Density-matrix bounds for SnH₃⁺ as the orbital space grows

The model geometry is planar D3h, with these bond lengths in Å: each Sn–H 1.69. H(M) is the Coulomb Hamiltonian of 6 electrons in the 3 highest filled orbitals of restricted Hartree–Fock/def2-SVP (core potential on Sn) and the first M − 3 of their MP2 natural virtual orbitals, with 9 inner orbitals (4 a₁, 1 a₂, 2 b₁, 2 b₂) kept full. This finite model is defined by its integrals in double precision, and its lower bounds say nothing about the continuum.

Orbitals (C2v labels; main atomic weights; outer means beyond the valence shells):
1 (a₁): σ(Sn–H); Sn 5s 60%, H 1s 38%
2 (a₁): σ(Sn–H1); Sn 5p 41%, H1 1s 37%
3 (b₂): σ(Sn–H2, Sn–H3); H2/H3 1s 56%, Sn 5p 41%
4 (a₁): σ*(Sn–H); H 1s 58%, Sn 5s 38%
5 (a₁): σ*(Sn–H1); Sn 5p 51%, H1 1s 27%
6 (b₂): σ*(Sn–H2, Sn–H3); Sn 5p 51%, H2/H3 1s 41%
7 (b₁): Sn 5pπ
8 (a₁), 9 (b₂): outer
10 (a₂), 11 (b₁): outer Sn d
12 (a₁), 13 (b₂), 14 (a₁): outer
15 (b₂): outer H p

E(M) is its lowest singlet eigenvalue, in millihartree (mEh) from the Hartree–Fock determinant Φ, at −214.7786 hartree. How tight are the lower bounds at M = 4, 6, 7, 11, 13, 14 and 15, and does a bound for one space hold in the next?

Energy bounds are rounded outwards (lower ones down, upper ones up), and the tabulated MP2, CCSD and CCSD(T) energies towards E. The gaps and percentages that follow come from the printed numbers, and are rounded up where marked ≤.

⟨H⟩ is linear in the one- and two-electron density matrices (the moments), so its minimum under conditions that every state obeys is a lower bound, here certified in interval arithmetic. The minimizing moments are called the optimum. With annihilators a, occupations n = a†a and their total N, ⟨B†B⟩ ≥ 0 for any linear combination B of monomials aa (D), a†a† (Q) or a†a (G). For aaa (T1) or a†aa (T2), the three-electron terms cancel in ⟨B†B + BB†⟩ ≥ 0. The moments are spin-invariant, and obey the sum rules ⟨X(N − 6)⟩ = ⟨XS_z⟩ = 0 for X = 1 or a†a.

The MP2 occupations of orbitals 4 to 15 are 0.018, 0.010, 0.010, 0.0067, 0.0035, 0.0035, 0.0034, 0.0034, 0.0023, 0.0023, 0.0021, 0.0013. Full CI gives the trial states Ψ, which are numerically exact.
M | determinants | totally symmetric singlet functions | distinct moments | E ≤
4 | C(4,3)² = 16 | 7 | 53 | −10.1742
6 | C(6,3)² = 400 | 95 | 204 | −45.2954
7 | C(7,3)² = 1,225 | 152 | 245 | −48.5459
11 | C(11,3)² = 27,225 | 2,361 | 1,075 | −69.410
13 | C(13,3)² = 81,796 | 6,746 | 2,102 | −78.99
14 | C(14,3)² = 132,496 | 10,792 | 2,863 | −84.26
15 | C(15,3)² = 207,025 | 16,683 | 3,795 | −88.38

Lower bounds, each with its gap over the correlation energy −E(M) and its seconds (– was not run):
M | DQ | DQG | DQG+T1 | DQG+T1+T2
4 | −10.1743 (≤ 0.00099%, 0.01) | −10.1743 (≤ 0.00099%, 0.01) | −10.1743 (≤ 0.00099%, 0.02) | −10.1743 (≤ 0.00099%, 0.04)
6 | −84.8 (87%, 0.02) | −54.23 (20%, 0.04) | −46.076 (1.7%, 0.09) | −45.3605 (0.14%, 0.4)
7 | −104.3 (115%, 0.03) | −60.23 (24%, 0.06) | −50.93 (4.9%, 0.1) | −48.6665 (0.25%, 0.6)
11 | −210.7 (204%, 0.5) | −82.75 (19%, 0.6) | −77.97 (12%, 1.8) | −69.643 (0.34%, 18)
13 | −242.0 (206%, 2.6) | −91.91 (16%, 3.1) | −89.11 (13%, 7.7) | –
14 | −255.2 (203%, 6.9) | −96.06 (14%, 8.1) | −93.34 (11%, 19) | –
15 | −261.6 (196%, 15) | −98.91 (12%, 16) | – | –
At M = 4 there are only two holes, for which Q is exact.

At M = 6 (moments are uncertified), the DQG optimum violates T1, for example on orbitals 2 [σ(Sn–H1)], 3 [σ(Sn–H2, Sn–H3)], 4 [σ*(Sn–H)] and 5 [σ*(Sn–H1)]. Take B₁ = a₃↓a₃↑a₂↑, B₂ = a₄↓a₄↑a₂↑ and B₃ = a₅↓a₅↑a₂↑ (braces are anticommutators).
rounded mean of | Ψ | DQG
{B₁†, B₁} = n₂↑n₃↑n₃↓ + (1−n₂↑)(1−n₃↑)(1−n₃↓) = 1 − n₂↑ − n₃↑ − n₃↓ + n₂↑n₃↑ + n₂↑n₃↓ + n₃↑n₃↓ | 0.9634 | 0.9720
{B₂†, B₂} = n₂↑n₄↑n₄↓ + (1−n₂↑)(1−n₄↑)(1−n₄↓) | 0.0112 | 0.0075
{B₃†, B₃} = n₂↑n₅↑n₅↓ + (1−n₂↑)(1−n₅↑)(1−n₅↓) | 0.0093 | 0.0067
{B₁†, B₂} = [n₂↑ + (1−n₂↑)]a†₃↑a†₃↓a₄↓a₄↑ = a†₃↑a†₃↓a₄↓a₄↑ | −0.0736 | −0.0865
{B₁†, B₃} = [n₂↑ + (1−n₂↑)]a†₃↑a†₃↓a₅↓a₅↑ = a†₃↑a†₃↓a₅↓a₅↑ | −0.0201 | −0.0042
{B₂†, B₃} = [n₂↑ + (1−n₂↑)]a†₄↑a†₄↓a₅↓a₅↑ = a†₄↑a†₄↓a₅↓a₅↑ | 0.0065 | 0.0067
For B = B₁ + 8B₂ − 5B₃, the last column gives ⟨B†B + BB†⟩ = 0.9720 + 64×0.0075 + 25×0.0067 − 16×0.0865 + 10×0.0042 − 80×0.0067 = −0.2585, against 0.4161 in Ψ. Alone, this 3×3 block gives E ≥ −53.94, closing 3.2% of the gap.

At M = 6, the DQG optimum violates T2, for example on orbitals 1 [σ(Sn–H)], 2 [σ(Sn–H1)], 3 [σ(Sn–H2, Sn–H3)], 4 [σ*(Sn–H)], 5 [σ*(Sn–H1)] and 6 [σ*(Sn–H2, Sn–H3)]. Take B₁ = a†₃↓a₅↑a₄↑, B₂ = a†₆↓a₅↑a₁↑ and B₃ = a†₆↓a₅↑a₂↑.
rounded mean of | Ψ | DQG
{B₁†, B₁} = (1−n₃↓)n₄↑n₅↑ + n₃↓(1−n₄↑)(1−n₅↑) = n₃↓ − n₃↓n₄↑ − n₃↓n₅↑ + n₄↑n₅↑ | 0.9622 | 0.9703
{B₂†, B₂} = n₁↑n₅↑(1−n₆↓) + (1−n₁↑)(1−n₅↑)n₆↓ | 0.0094 | 0.0072
{B₃†, B₃} = n₂↑n₅↑(1−n₆↓) + (1−n₂↑)(1−n₅↑)n₆↓ | 0.0048 | 0.0009
{B₁†, B₂} = −[n₅↑ + (1−n₅↑)]a†₄↑a†₆↓a₃↓a₁↑ = −a†₄↑a†₆↓a₃↓a₁↑ | 0.0360 | 0.0498
{B₁†, B₃} = −[n₅↑ + (1−n₅↑)]a†₄↑a†₆↓a₃↓a₂↑ = −a†₄↑a†₆↓a₃↓a₂↑ | −0.0335 | −0.0380
{B₂†, B₃} = [n₅↑(1−n₆↓) − (1−n₅↑)n₆↓]a†₁↑a₂↑ = (n₅↑ − n₆↓)a†₁↑a₂↑ | −0.0029 | 0.0021
For B = B₁ − 5B₂ + 10B₃, the last column gives ⟨B†B + BB†⟩ = 0.9703 + 25×0.0072 + 100×0.0009 − 10×0.0498 − 20×0.0380 − 100×0.0021 = −0.2277, against 0.9372 in Ψ. Alone, this 3×3 block gives E ≥ −54.07, closing 1.8% of the gap.

At M = 7, the DQG optimum violates T1, for example on orbitals 2 [σ(Sn–H1)], 3 [σ(Sn–H2, Sn–H3)] and 4 [σ*(Sn–H)]. For B = a₄↓a₃↑a₂↑, {B†, B} = n₂↑n₃↑n₄↓ + (1−n₂↑)(1−n₃↑)(1−n₄↓) = 1 − n₂↑ − n₃↑ − n₄↓ + n₂↑n₃↑ + n₂↑n₄↓ + n₃↑n₄↓ has the mean 0.003 in Ψ, but −0.003 in that optimum. Alone, this inequality gives E ≥ −60.10, closing 1.1% of the gap.

At M = 7, the DQG optimum violates T2, for example on orbitals 1 [σ(Sn–H)], 2 [σ(Sn–H1)], 4 [σ*(Sn–H)] and 5 [σ*(Sn–H1)]. Take B₁ = a†₅↓a₂↑a₁↑ and B₂ = a†₁↓a₄↑a₁↑.
rounded mean of | Ψ | DQG
{B₁†, B₁} = n₁↑n₂↑(1−n₅↓) + (1−n₁↑)(1−n₂↑)n₅↓ = n₅↓ + n₁↑n₂↑ − n₁↑n₅↓ − n₂↑n₅↓ | 0.9709 | 0.9804
{B₂†, B₂} = n₁↑(1−n₁↓)n₄↑ + (1−n₁↑)n₁↓(1−n₄↑) | 0.0042 | −0.0004
{B₁†, B₂} = [n₁↑ + (1−n₁↑)]a†₁↓a†₂↑a₅↓a₄↑ = a†₁↓a†₂↑a₅↓a₄↑ | 0.0314 | 0.0395
The last column's −0.0004 for B₂ is already impossible, and the cross term makes it worse. For B = B₁ − 15B₂, ⟨B†B + BB†⟩ = 0.9804 − 225×0.0004 − 30×0.0395 = −0.2946, against 0.9739 in Ψ. Alone, this 2×2 block gives E ≥ −60.15, closing 0.7% of the gap.

The best bounds enclose the fall in E at each step. The last two columns name the first trial state that lies below the smaller space's lower bound.
step | at least | at most | undercuts DQG | undercuts DQ
4 → 6 | −10.1743 − (−45.2954) = 35.1211 | −10.1742 − (−45.3605) = 35.1863 | M = 6 | M = 6
6 → 7 | −45.3605 − (−48.5459) = 3.1854 | −45.2954 − (−48.6665) = 3.3711 | M = 11 | M = 15
7 → 11 | −48.6665 − (−69.410) = 20.7435 | −48.5459 − (−69.643) = 21.0971 | M = 11 | none here
11 → 13 | −69.643 − (−78.99) = 9.347 | −69.410 − (−89.11) = 19.7 | M = 14 | none here
13 → 14 | −89.11 − (−84.26) = −4.85, but 0 since the spaces are nested | −78.99 − (−93.34) = 14.35 | none here | none here
14 → 15 | −93.34 − (−88.38) = −4.96, but 0 since the spaces are nested | −84.26 − (−98.91) = 14.65 | none here | none here
So a bound does not carry over: the best one for M = 4, 6, 7 or 11 is provably false in the next space.

Floating-point approximations, and the side of E(M) on which the bounds put them:
M | MP2 | CCSD | CCSD(T)
4 | −7.9 above | −10.1743 undecided | −10.1743 undecided
6 | −29.2 above | −44.72 above | −45.100 above
7 | −31.8 above | −47.79 above | −48.27 above
11 | −48.7 above | −68.55 above | −69.14 above
13 | −56.2 above | −78.03 above | −78.71 above
14 | −60.3 above | −83.28 above | −83.98 above
15 | −63.7 above | −87.40 above | −88.10 above
With all 29 virtual orbitals, MP2 gives −74.1.